A moment hierarchy for spins 5/2 on an 11-site fragment of the triangular lattice

All 11 sites have spin s = 5/2. H = Σ J Sᵢ·Sⱼ over 17 bonds:
J = 1 on the path 3–4–…–8, 1–3, 1–4, 2–7, 2–8, 4–9, 5–9, 5–10, 6–10, 6–11, 7–11, 9–10, 10–11
It has 3.6×10⁸ states and 8 site symmetries. Enclose its ground-state energy E₀.

Bounds are rounded outwards (lower ones down, upper ones up). Gaps and percentages come from the printed bounds.

Luttinger–Tisza. As a matrix, J + diag(μ) ⪰ 0 for μ = 1.01 on {1,2,3,8}, 2.44 on {4,7}, 1.8 on {5,6}, 1.64 on {9,11} and 2.59 on {10}. Then H + ½Σ μSᵢ² is a sum of squares, and E₀ ≥ −½Σ μ s(s+1) = −½(4×1.01×8.75 + 2×2.44×8.75 + 2×1.8×8.75 + 2×1.64×8.75 + 2.59×8.75) ≥ −80.457. With s² instead, unentangled states have ⟨H⟩ ≥ −57.469.

Or split H into solvable pieces and their symmetry images, and add up the minima. S(A) sums the spins on the sites A:
  0.5 S(1,3,4)² ≥ 0.5×(1/2)×(3/2) = 0.375; likewise S(2,7,8)²
  0.5 S(4,5,9)² ≥ 0.5×(1/2)×(3/2) = 0.375; likewise S(6,7,11)²
  0.5 S(5,6,10)² ≥ 0.5×(1/2)×(3/2) = 0.375
  S₁₀·S(9,11) ≥ −(5/2)×(5 + 1) = −15
Subtract the squares' s(s+1) terms, 7.5×8.75 = 65.625. So E₀ ≥ 2×0.375 + 2×0.375 + 0.375 − 15 − 65.625 = −78.75. Luttinger–Tisza's optimum would make S₁₀·S(9,11) ≈ −16.7, below its minimum.

Matrix-product states of spin 5/2 keeping 10, 30, 100 and 300 multiplets (6 s) certify E₀ ≤ −67.772, −68.261, −68.277 and −68.277. From below, minimize ⟨H⟩ over moments that obey ⟨O†O⟩ ≥ 0 for O in a growing span of operators, and two commutator conditions that any ground state meets. Quadratics are Sᵢ·Sⱼ, Sᵢ×Sⱼ and the symmetric traceless tensors SᵢᵃSⱼᵇ (also with i = j). Gaps are relative to the best trial energy, −68.277:
  the identity and the 11 spins, which is Luttinger–Tisza with the best μ (21 moments, <0.1 s): E₀ ≥ −80.149, gap 17%
  + quadratics on the 17 bonds (203 moments, <0.1 s): E₀ ≥ −69.909, gap 2.4%
  + quadratics on 32 pairs within distance 2 (362 moments, 0.2 s): E₀ ≥ −69.332, gap 1.5%
  + quadratics on all 55 pairs (442 moments, 0.4 s): E₀ ≥ −69.149, gap 1.3%
  + ⟨[H, Sᵢ·Sⱼ×Sₖ]⟩ = 0 (442 moments, 0.3 s): E₀ ≥ −69.074, gap 1.2%
  + ⟨[O†, [H, O]]⟩ ≥ 0 (442 moments, 1 s): E₀ ≥ −68.978, gap 1.0%
  + Sᵢ(Sⱼ·Sₖ) and Sᵢ·Sⱼ×Sₖ on connected sites (1702 moments, 5 s): E₀ ≥ −68.419, gap 0.21%
So −6.2200 ≤ E₀/11 ≤ −6.2070. Entanglement gains at least −57.469 + 68.277 = 10.808, and the enclosure's width, 0.142, is 1.3% of that.

The quadratics gain 11 in reaching −69.149. That bound falls to −70.481 (12% of the gain lost) without Sᵢ·Sⱼ, falls to −78.328 (83% of the gain lost) without Sᵢ×Sⱼ and falls to −69.171 (under 1% of the gain lost) without the tensors.

Uncertified mean ⟨Sᵢ·Sⱼ⟩ in the last relaxation (trial state in brackets), for 27 of the 55 pairs:
  distance 1: −5.63 (−5.75) on 2 pairs like 1–3, −3.14 (−3.08) on 4 pairs like 1–4, −4.76 (−4.54) on 2 pairs like 4–5, −5.09 (−4.98) on 2 pairs like 4–9, −6.37 (−6.61) on 5–6, −0.49 (−0.88) on 2 pairs like 5–9, −2.03 (−1.80) on 2 pairs like 5–10
  distance 2: 1.68 (1.64) on 4 pairs like 1–5
  distance 3: −0.47 (−0.63) on 4 pairs like 1–6
  distance 4: −1.22 (−1.13) on 4 pairs like 1–7
The pieces' gap of 15% arises as the trial state's unrounded correlations give 0.5 S(1,3,4)² ≈ 1.21 against 0.375, 0.5 S(4,5,9)² ≈ 2.7 against 0.375, 0.5 S(5,6,10)² ≈ 2.9 against 0.375 and S₁₀·S(9,11) ≈ −13.4 against −15.

With ⟨H⟩ at most the trial energy, quadratics and commutators certify that in any ground state ⟨Sᵢ·Sⱼ⟩, averaged over the 2 pairs like 5–9, is in [−2.66, 1.47], which leaves its sign open. Likewise 1.9 ≤ S(S+1) ≤ 27.7, so the total spin is between 3/2 and 9/2.